Temple and Schur bounds for Mn₂Cu₂ as a butterfly

Sites 1, 2 are Mn²⁺ (s = 5/2); sites 3, 4 are Cu²⁺ (s = 1/2). H = Σ J Sᵢ·Sⱼ over 5 bonds (model values, cm⁻¹):
J = 35 on 1–3
J = 30 on 1–4, 2–4
J = 26 on 2–3
J = 6 on 1–2
Bound E(S), the lowest energy of total spin S, and find the ground state's spin.

Bounds are rounded outwards (lower ones down, upper ones up), and the squared elements w and the terms of Schur's sum are rounded up. Errors and differences come from the printed numbers.

With S(…) summing spins, H is H₀ = 6 S₁·S₂ + 30 S(1,2)·S(3,4) plus V = 5 S₁·S₃ − 4 S₂·S₃. If S(1,2) and S(3,4) have spins a and b, H₀ has Kambe's levels ε = −12 a(a+1) − 15 b(b+1) + 15 S(S+1) − 52.5. Piece by piece,
  5 S₁·S₃ ≥ −5×(1/2)×(5/2 + 1) = −8.75
  −4 S₂·S₃ ≥ −4×(5/2)×(1/2) = −5
So V ≥ −8.75 − 5 = −13.75.

By Weyl, a sector's nth level is at least its nth ε − 13.75; ρ is this bound for n = 2. Its first Kambe state has ⟨H⟩ = η ≥ E, where each bond of V adds J × projection factors × the dot product of the groups it joins. V's squared elements w to other states follow from 6j symbols, and only nonzero ones are listed. Temple gives E ≥ η − Σw/(ρ − η) if η < ρ. The Schur complement gives E ≥ L if L < ρ and Σ w/(ε − 13.75 − L) ≤ η − L.

S = 4, 4 multiplets: (a, b) = (5, 1) at ε = −142.5, (4, 1) at −22.5, (4, 0) at 7.5, (3, 1) at 73.5.
  η = −142.5 + 5×(1/2)×(1/2)×(−6) − 4×(1/2)×(1/2)×(−6) = −144, and ρ = −36.25.
  To (4, 1) at −22.5: w = (5 + 4)²×11/36 = 24.75
  To (4, 0) at 7.5: w = (5 + 4)²×55/144 < 30.938
  Temple: E ≥ −144 − 55.688/107.75 ≥ −144.517.
  Schur: L = −144.453 works, as 24.75/108.203 + 30.938/138.203 ≤ 0.22874 + 0.22386 = 0.4526 ≤ 0.453.

S = 3, 4 multiplets: (a, b) = (4, 1) at ε = −142.5, (3, 1) at −46.5, (3, 0) at −16.5, (2, 1) at 25.5.
  η = −142.5 + 5×(1/2)×(1/2)×(−5) − 4×(1/2)×(1/2)×(−5) = −143.75, and ρ = −60.25.
  To (3, 1) at −46.5: w = (5 + 4)²×15/28 < 43.4
  To (3, 0) at −16.5: w = (5 + 4)²×5/7 < 57.86
  Temple: E ≥ −143.75 − 101.26/83.5 ≥ −144.963.
  Schur: L = −144.769 works, as 43.4/84.519 + 57.86/114.519 ≤ 0.5135 + 0.5053 = 1.0188 ≤ 1.019.

S = 2, 4 multiplets: (a, b) = (3, 1) at ε = −136.5, (2, 1) at −64.5, (2, 0) at −34.5, (1, 1) at −16.5.
  η = −136.5 + 5×(1/2)×(1/2)×(−4) − 4×(1/2)×(1/2)×(−4) = −137.5, and ρ = −78.25.
  To (2, 1) at −64.5: w = (5 + 4)²×27/40 = 54.675
  To (2, 0) at −34.5: w = (5 + 4)²×81/80 < 82.02
  Temple: E ≥ −137.5 − 136.695/59.25 ≥ −139.808.
  Schur: L = −139.297 works, as 54.675/61.047 + 82.02/91.047 ≤ 0.8957 + 0.9009 = 1.7966 ≤ 1.797.

Diagonalization certifies −144.40381 ≤ E(4) ≤ −144.40380. Errors from that upper end, relative to η − E ≈ −144 + 144.4038 = 0.4038, with Schur and Ritz keeping the lowest Kambe states exactly:
  Weyl: ≥ −156.25 (2934%)
  Temple: ≥ −144.517 (28%)
  1 state: ≥ −144.453 (12%), ≤ −144 (100%)
  2 states: ≥ −144.425 (5.3%), ≤ −144.203 (50%)
  3 states: ≥ −144.40381 (<0.01%), ≤ −144.40379 (<0.01%)
Second-order perturbation theory, −144 − 24.75/120 − 30.938/150 ≈ −144.4125, is too low by 2.2% of η − E.

For other spins Weyl gives E(1) ≥ −138.25 from (2, 1), E(0) ≥ −120.25 from (1, 1), E(5) ≥ −6.25 from (5, 1), and no less for the rest. That leaves S = 3 and 4 open. With every sector diagonalized, E(3) ≤ −144.638 and any other spin has E ≥ −144.40381, so 3 is lowest, by at least 0.23419 cm⁻¹.